Bosons at fillings 2/3, 3/2 and 10 of the lowest Landau level, with Yukawa repulsion and a contact force

Spinless bosons on the infinite plane are confined to the lowest Landau level, with ν particles per flux quantum. Lengths are in magnetic lengths. The pair potential is v(r) = 5 exp(−0.15r)/r, with transform v̂(k) = 5 × 2π/√(k² + 0.0225). A contact force adds the pseudopotential V₀ = 1. We bound ε, the least interaction energy per particle less the uniform mean field, in this projected model.

Bounds are rounded outwards: lower ones and their terms down, and upper ones (the trial states' energies) up. Gaps and percentages come from the printed numbers.

The guiding centres Rⱼ have a structure factor s = ⟨|Σⱼ exp(ik·Rⱼ)|²⟩/N ≥ 0, averaged over angles and without the mean density's peak. Write x = k² and [f] = ∫s f exp(−x/2) dx. A particle has on average aₘ = 2ν − 2(−1)ᵐ + [Lₘ] ≥ 0 partners of relative angular momentum m, with Laguerre's Lₘ(x). The statistics make aₘ = 0 for odd m. With U = 1 + v̂/(4π), ε = ε₀ + [U]/2, where ε₀ = −½∫U exp(−x/2) dx = −3.791, rounded down. Since s ≥ 0, any W ≤ U has [W] ≤ [U]. A certificate is a W whose moment the constraints bound from below. Interval arithmetic proves each inequality for all x > 0.

ν = 2/3.
W = 2.44L₀ + 0.09L₁ = 2.53 − 0.09x ≤ U

x | 0.5 | 1 | 2 | 4 | 6 | 10 | 15
U | 4.459 | 3.472 | 2.758 | 2.246 | 2.019 | 1.790 | 1.645
W | 2.485 | 2.440 | 2.350 | 2.170 | 1.990 | 1.630 | 1.180

So [W] = 4.7 − 5.06ν + 2.44a₀, and ε ≥ −3.791 + 0.663 = −3.128.

ν = 3/2.
W = −0.35L₁ + 0.05L₃ = −0.3 + 0.2x + 0.15x²/2 − 0.05x³/6 ≤ U

x | 0.5 | 1 | 2 | 4 | 7.4 | 10 | 15
U | 4.459 | 3.472 | 2.758 | 2.246 | 1.918 | 1.790 | 1.645
W | −0.182 | −0.033 | 0.333 | 1.167 | 1.910 | 0.867 | −8.550

So [W] = 0.6 + 0.6ν, and ε ≥ −3.791 + 0.750 = −3.041.

ν = 10. Use the same certificate.

So [W] = 0.6 + 0.6ν, and ε ≥ −3.791 + 3.300 = −0.491.

From above, a condensate with one vortex in each cell of area 2π has ε = νΣU(G²) exp(−G²/2), over nonzero reciprocal vectors. The triangular lattice's first shells, of six each, have G² = 4π/√3 times 1, 3 and 4, where U = 1.927, 1.536 and 1.464. The table sums all shells, unrounded. Laughlin's 1/p state has aₘ = 0 for m < p, so its energy is at most the largest that the constraints then allow.

State | ν = 2/3 | ν = 3/2 | ν = 10
triangular vortex lattice | 0.21 | 0.47 | 3.08
square vortex lattice | 0.24 | 0.54 | 3.58
domains of Laughlin's 1/2 and a vortex lattice | 0.59 (lattice at ν = 3/4) | 3.46 (lattice at ν = 7/4) | –

Optimized lower bounds follow, first from the pair constraints up to a given m, and last with one group of them left out.

Constraints | ν = 2/3 | ν = 3/2 | ν = 10 | Time
s ≥ 0 alone | −3.80 | −3.80 | −3.80 | –
m ≤ 1 | −3.12 | −3.80 | −3.80 | 0.02 s
m ≤ 3 | −3.12 | −3.04 | −0.48 | 0.03 s
m ≤ 5 | −3.12 | −2.96 | −0.36 | 0.03 s
m ≤ 7 | −3.12 | −2.96 | −0.36 | 0.04 s
m ≤ 11 | −3.12 | −2.94 | −0.34 | 0.05 s
m ≤ 15 | −3.12 | −2.94 | −0.34 | 0.08 s
m ≤ 19 | −3.12 | −2.94 | −0.34 | 0.1 s
m ≤ 19 without the statistics' zeros | −3.12 | −3.80 | −3.80 | –
m ≤ 19 without aₘ ≥ 0 | −3.28 | −3.03 | −0.41 | –

With gaps relative to |ε₀|:
At ν = 2/3, −3.12 ≤ ε ≤ 0.21 (88%).
At ν = 3/2, −2.94 ≤ ε ≤ 0.47 (90%).
At ν = 10, −0.34 ≤ ε ≤ 3.08 (90%).

The first amplitudes at the relaxations' optima are uncertified, and 0 means under 0.0005.

m | 0 | 2 | 4 | 6
pseudopotential Vₘ | 4.77 | 1.07 | 0.660 | 0.477
ν = 2/3: aₘ with pair constraints | 0 | 4.84 | 1.55 | 0
in the best trial state | 1.55 | 4.09 | 0 | 5.71
ν = 3/2: aₘ with pair constraints | 1.87 | 10.47 | 0 | 8.32
in the best trial state | 3.48 | 9.20 | 0 | 12.86
ν = 10: aₘ with pair constraints | 21.58 | 62.65 | 0 | 80.25
in the best trial state | 23.19 | 61.31 | 0 | 85.71